Is there a complete gap above band 1 of a hexagonal lattice with plane group p6mm?

An atom in the infinite continuum has H = −∇² + V with

V = −1.5 [cos x + cos y + cos(x − y)] + 0.8 [cos(2x − y) + cos(x − 2y) + cos(x + y)] + 0.5 [cos 3x + cos 3y + cos(3x − 3y)].

The coordinates are the phases bᵢ·r of the cell's reciprocal basis, so ∇² = ∂x² + ∂x∂y + ∂y², with energies in units of ħ²b₁²/2m. Reciprocal vectors G = (h, j) have integer entries, and |G|² = h² + hj + j². Bound Δ = min E₂(k) − max E₁(k), over the whole Brillouin zone of the primitive cell.

Bounds are rounded outwards (lower ones down, upper ones up), and squared distances are rounded up. Percentages and bounds on Δ come from the printed numbers, unless marked “before rounding” or “by slope”.

Term by term V ≥ −(1.5×3 + 0.8×3 + 0.5×3) = −8.4, and subdividing the cell proves V ≥ v = −3.32. Treated as separate oscillators (uncertified), the wells give no gap above band 1, to the digits shown.

well at (in units of π) | per primitive cell | V | curvatures κ | quanta √(2κ) | lowest level
(0.21, 0.43) | 6 | −3.32 | 2.72, 6.30 | 2.33, 3.55 | −0.38
(0, 1) | 3 | 0.20 | 2.10, 3.30 | 2.05, 2.57 | 2.51

Symmetry and time reversal leave 1/12 of the zone, a triangle with corners Γ = (0, 0), M = (1/2, 0) and K = (1/3, 1/3), where |k|² ≤ 1/3. Plane waves up to a cutoff give upper bounds. On the rest H(k) ≥ d(G) = (|G| − |k|max)² − 3.32. If every d exceeds −0.7, subtracting Σ V|G⟩⟨G|V/(d + 0.7) over them (Schur) gives a lower matrix, whose levels below −0.7 are lower bounds at every k. Where a coarse search puts the edges, the two matrices give:

G² up to | waves | least d | E₁ at K | E₂ at M
3 | 13 | (√4 − 0.577)² − 3.32 ≈ −1.3 | ≤ −1.666, no lower bound | ≤ −0.539, no lower bound
4 | 19 | (√7 − 0.577)² − 3.32 ≈ 1.0 | [−1.963, −1.717] | [−1.066, −0.802]
13 | 55 | (√16 − 0.577)² − 3.32 ≈ 8.4 | [−1.7886, −1.7822] | [−0.8736, −0.8636]
27 | 97 | (√28 − 0.577)² − 3.32 ≈ 18.9 | [−1.78635, −1.78623] | [−0.870557, −0.870467]

With 97 waves, the symmetry points and corners show that Δ ≤ −0.87 + 1.787 = 0.917:

k | levels for V = 0 | E₁ | E₂
Γ | 0, 1 (×6) | [−1.793, −1.792] | [−0.842, −0.841]
M | 1/4 (×2) | [−1.788, −1.786] | [−0.871, −0.870]
K | 1/3 (×3) | [−1.787, −1.786] | [−0.863, −0.862]

In between, use that H(k) − |k|² is affine in k. Cut the domain into six cells and freeze the lowest state of each centre. Its energy is at least E₁ and convex in k, so the corners prove E₁ ≤ −1.757, as the worst cell keeps the better bound that the same test gave on a larger cell, from which it was cut:

corners | top Ritz value there | bound kept from a larger cell
Γ, (1/4, 0), (1/6, 1/6) | −1.763, −1.780, −1.773 | –
(1/6, 1/6), (1/3, 1/12), K | −1.772, −1.778, −1.755 | −1.757 on (1/6, 1/6), M, K
(1/4, 0), (1/3, 1/12), (1/6, 1/6) | −1.783, −1.780, −1.782 | –
(1/4, 0), M, (1/3, 1/12) | −1.773, −1.770, −1.785 | –
(1/3, 1/12), (5/12, 1/6), K | −1.771, −1.784, −1.769 | –
(1/3, 1/12), M, (5/12, 1/6) | −1.780, −1.780, −1.779 | –

For E₂, cut the domain afresh, and in each cell add to the lower matrix a large multiple of the projector on the centre's lowest state. That has rank one, so the least eigenvalue μ is still at most E₂. For any point c, μ − |k − c|² is concave in k, so its least value at the corners bounds the whole cell. With rounded entries this gives E₂ ≥ −0.905:

corners | μ there | c | squared distance to c | least difference
Γ, (1/4, 0), (1/6, 1/6) | −0.868, −0.864, −0.873 | (0.09, 0.09) | 0.025, 0.020, 0.018 | −0.893
(1/6, 1/6), (1/3, 1/12), (1/4, 1/4) | −0.865, −0.868, −0.872 | (0.26, 0.18) | 0.011, 0.008, 0.005 | −0.877
(1/4, 0), (1/3, 1/12), (1/6, 1/6) | −0.859, −0.873, −0.859 | (0.31, 0.08) | 0.015, 0.001, 0.016 | −0.875
(1/4, 0), M, (1/3, 1/12) | −0.872, −0.887, −0.867 | (0.4, 0) | 0.023, 0.010, 0.006 | −0.897
(1/4, 1/4), (1/3, 1/12), K | −0.867, −0.873, −0.879 | (0.33, 0.22) | 0.005, 0.019, 0.014 | −0.893
(1/3, 1/12), M, K | −0.875, −0.875, −0.891 | (0.4, 0.2) | 0.026, 0.030, 0.014 | −0.905

Conversely, E₁ ≥ −1.78635 at K and E₂ ≤ −0.870467 at M, so Δ ≤ 0.915883. The slack is the distance to that, as a share of its size. Now bisect the worst cell repeatedly, each half keeping its parent's bound if that is better. Here the corner values and distances aren't rounded. For comparison, the last column uses only that √(E + 3.32) has slope at most 1 in k, with at least as many cells.

cells | max E₁ ≤ | min E₂ ≥ | Δ ≥ | slack | time | Δ ≥, by slope
1 + 1 | −1.673 | −1.017 | 0.656 | 28% | 14 ms | −1.022
6 + 6 | −1.757 | −0.905 | 0.852 | 7.0% | 0.1 s | −0.015
24 + 24 | −1.7817 | −0.8737 | 0.9080 | 0.86% | 0.4 s | 0.459
100 + 100 | −1.78579 | −0.87057 | 0.91522 | 0.072% | 1.4 s | 0.690
400 + 100 | −1.78623 | −0.87057 | 0.91566 | 0.024% | 2.8 s | 0.809

So 0.91566 ≤ Δ ≤ 0.915883, and the gap is complete. Before rounding, the cutoff's uncertainty in the two levels behind the upper bound makes up nearly all of this interval. Discarding the cells whose bounds rule them out puts the minimum within 0.15 of M, up to symmetry.

The same proof at other depths gives:

V scaled by | max E₁ | min E₂ | Δ
0.25 | [−0.112, −0.111] | [0.292, 0.293] | [0.403, 0.405]
0.5 | [−0.636, −0.634] | [0.061, 0.063] | [0.695, 0.699]
0.75 | [−1.200, −1.196] | [−0.355, −0.354] | [0.841, 0.846]
1 | [−1.78635, −1.78623] | [−0.87057, −0.870467] | [0.91566, 0.915883]